A two-dimensional donor with Rashba coupling, in an in-plane Zeeman field

In effective atomic units, H = ½p² + 3(σ_xp_y − σ_yp_x) − ½σ_x − 1/r, with Pauli matrices σ. Enclose E, the lowest level with odd parity under x → −x combined with σ_x, in the 2D continuum.

Bounds are rounded outwards (lower ones down, upper ones up). Gaps and percentages come from the printed numbers.

Without the attraction, H₀ has the lowest band ½p² − √((3p_y − 0.5)² + (3p_x)²). At its minimum the spin lies along the field, and the energy is E₀ = −3²/2 − 0.5 = −5. Below, a label (m, spin) stands for its normalized projection on the mirror sector, so that m = 0 with ↑ has the spinor (|↑⟩ − |↓⟩)/√2.

Absorbing the coupling into a matrix gauge field costs at most (9 + 9)/2, so the diamagnetic inequality gives E ≥ −2 − 9 − 0.5 = −11.5. Giving 0.195p² to the attraction puts its lowest level in this sector, n = 1/2, at −2/0.39. Then the band of H₀ − 0.195p² starts at −3²/1.22 − 0.5 = −961/122. Together, E ≥ −13.006. From above, the trial function e^(−λr) with n, m, spin = 1/2, 0, ↑ has ⟨H⟩ = 0.5λ² − 2λ + 0.5, and λ = 2 gives E ≤ −1.5.

To prove E ≥ ε, show that H − ε has no negative eigenvalue. For a share t of the kinetic energy, write H − ε = [t(p² + λ²)/2 − 1/r] + W. The bracket is diagonal in the Sturmians, which are Coulomb functions with the common exponent λ and ⟨1/r⟩ = 1. Its entries are tλn − 1, with n = radial nodes + |m| + ½, so only the first few are negative. If W ≥ 0, then W ≥ WP(PWP)⁻¹PW for any projector P (Aronszajn), and with P on a few Sturmians that leaves a finite matrix. For one function φ, with w = ⟨s, Wφ⟩ on each Sturmian s, the determinant changes sign, so that one negative eigenvalue is lifted, if ⟨φ, Wφ⟩ + Σw²/(tλn − 1) < 0. Sturmians left out of a table have w = 0.

Take t = 0.31, λ = 4 and ε = −9.6. Then the band of H₀ − 0.155p² starts at −3²/1.38 − 0.5 = −323/46. That is at least ε + tλ²/2 = −7.12, so W ≥ 0. For the single Sturmian φ with n, m, spin = 1/2, 0, ↑,
  Wφ = [1.38/r + 1.6 + 3(σ_xp_y − σ_yp_x) − ½σ_x]φ.
The table has each operator's element between s and φ at λ = 1. By scaling, w is their sum with the weights 1.6/4 = 0.4, 3 and −0.5/4 = −0.125, plus 1.38 for s = φ.
s (n, m, spin) | overlap | σ_xp_y − σ_yp_x | σ_x | w | tλn − 1 | w²/(tλn − 1)
1/2, 0, ↑ | 1/2 | 0 | −1/2 | 1.643 | −0.38 | −7.104
3/2, 0, ↑ | −1/2 | 0 | 1/2 | −0.2625 | 0.86 | 0.08012
3/2, 1, ↓ | 0 | √2/2 | 0 | 2.121 | 0.86 | 5.231
The last column and ⟨φ, Wφ⟩ = 1.643 add up to −0.15 < 0. That lifts the bracket's only negative entry, so E ≥ −9.6.

A mixture φ = Σ c·s does better, at t = 0.22, λ = 4 and ε = −8.35. Then the band of H₀ − 0.11p² starts at −3²/1.56 − 0.5 = −163/26. That covers ε + tλ²/2 = −6.59. With ⟨X⟩ for ⟨s, Xφ⟩ at λ = 4,
  w = ⟨s, Wφ⟩ = 3.12·n·c + 0.35⟨1⟩ + 3⟨σ_xp_y − σ_yp_x⟩ − 0.5⟨σ_x⟩.
s (n, m, spin) | c | ⟨1⟩ | ⟨σ_xp_y − σ_yp_x⟩ | ⟨σ_x⟩ | w | tλn − 1 | w²/(tλn − 1)
1/2, 0, ↑ | 20 | 2.5000 | −6.3640 | −2.5000 | 14.233 | −0.56 | −361.75
3/2, 0, ↑ | 0 | −2.0000 | 0 | 2.0000 | −1.7000 | 0.32 | 9.0313
3/2, 1, ↑ | 0 | 0 | 0 | −3.3750 | 1.6875 | 0.32 | 8.8989
3/2, 1, ↓ | −9 | −3.37500 | 15.5563 | 0 | 3.3677 | 0.32 | 35.442
5/2, 0, ↑ | −2 | −1.25000 | 6.36396 | 1.25000 | 2.4294 | 1.2 | 4.9183
5/2, 1, ↑ | 0 | 0 | 0 | 1.94856 | −0.97428 | 1.2 | 0.791
5/2, 1, ↓ | 0 | 1.94856 | 0 | 0 | 0.68200 | 1.2 | 0.388
7/2, 0, ↑ | 0 | 0.75000 | 0 | −0.75000 | 0.63750 | 2.08 | 0.195
7/2, 1, ↓ | 0 | 0 | −3.4641 | 0 | −10.392 | 2.08 | 51.920
Here Σ cw = 249.5 and the last column sums to −250.2. Their total is negative, so E ≥ −8.35.

Now P takes all Sturmians with n ≤ N. The upper bound is Rayleigh–Ritz's in the same shells, with its own λ, and both are checked in interval arithmetic.
N | functions | λ | t | lower | upper | gap/binding | seconds, given λ
1/2 | 1 | 4 | 0.31 | −9.6 | −1.5 | 2.8 | 0.009
3/2 | 4 | 4 | 0.25 | −8.51 | −7.18 | 0.46 | 0.009
5/2 | 9 | 4 | 0.22 | −8.12 | −7.71 | 0.14 | 0.009
9/2 | 25 | 4 | 0.21 | −7.927 | −7.903 | 0.0082 | 0.01
13/2 | 49 | 4 | 0.21 | −7.91423 | −7.91307 | 4.0e-4 | 0.01
19/2 | 100 | 4 | 0.21 | −7.9136082 | −7.9135958 | 4.3e-6 | 0.02
27/2 | 196 | 4 | 0.21 | −7.913601529 | −7.913601500 | 1.0e-8 | 0.04
The binding energy obeys 2.913601500 ≤ E₀ − E ≤ 2.913601529, and relative gaps use its lower end. The earlier lower bounds fall short of the best upper one by 123% (diamagnetic inequality), 175% (shared kinetic energy), 58% (one-function projection) and 15% (mixture).

Perturbation theory from −2 adds 0.5 at first order, and −9 (|m| = 1) at second order. Its total, −10.50, is below the best lower bound by 89% of the binding energy.

Keeping only the lowest angular momenta, at N = 13/2 and the same λ, with t searched afresh:
max abs(m) | its weight in ψ at N = 27/2 (uncertified) | lower | upper
0 | 0.58403 | −9.5 | −1.4
1 | 0.41176 | −7.928 | −7.896
2 | 0.00418 | −7.91428 | −7.91294
3 | 2.9e-5 | −7.91423 | −7.91307
4 | 1.7e-7 | −7.91423 | −7.91307

The best Ritz function's moments (uncertified), with the first trial's in brackets, are ⟨1/r⟩ ≈ 5.38 (4.00), ⟨r⟩ ≈ 0.346 (0.500), ⟨σ_xp_y − σ_yp_x⟩ ≈ −3.64 (0) and ⟨σ_x⟩ ≈ −0.482 (−1.00).

Other levels, bounded the same way:
sector | level | lower | upper | level − E ≥ | ≤
even mirror parity | 1 | −8.5117 | −8.5116 | −0.5981 | −0.5979

Varying the Zeeman field:
Zeeman field | E₀ | binding at least | at most
0 | −4.5 | 3.6871 | 3.6872
0.25 | −4.75 | 3.2927 | 3.2928
0.5 | −5 | 2.9136 | 2.9137
1 | −5.5 | 2.2155 | 2.2156
2 | −6.5 | 1.1935 | 1.1936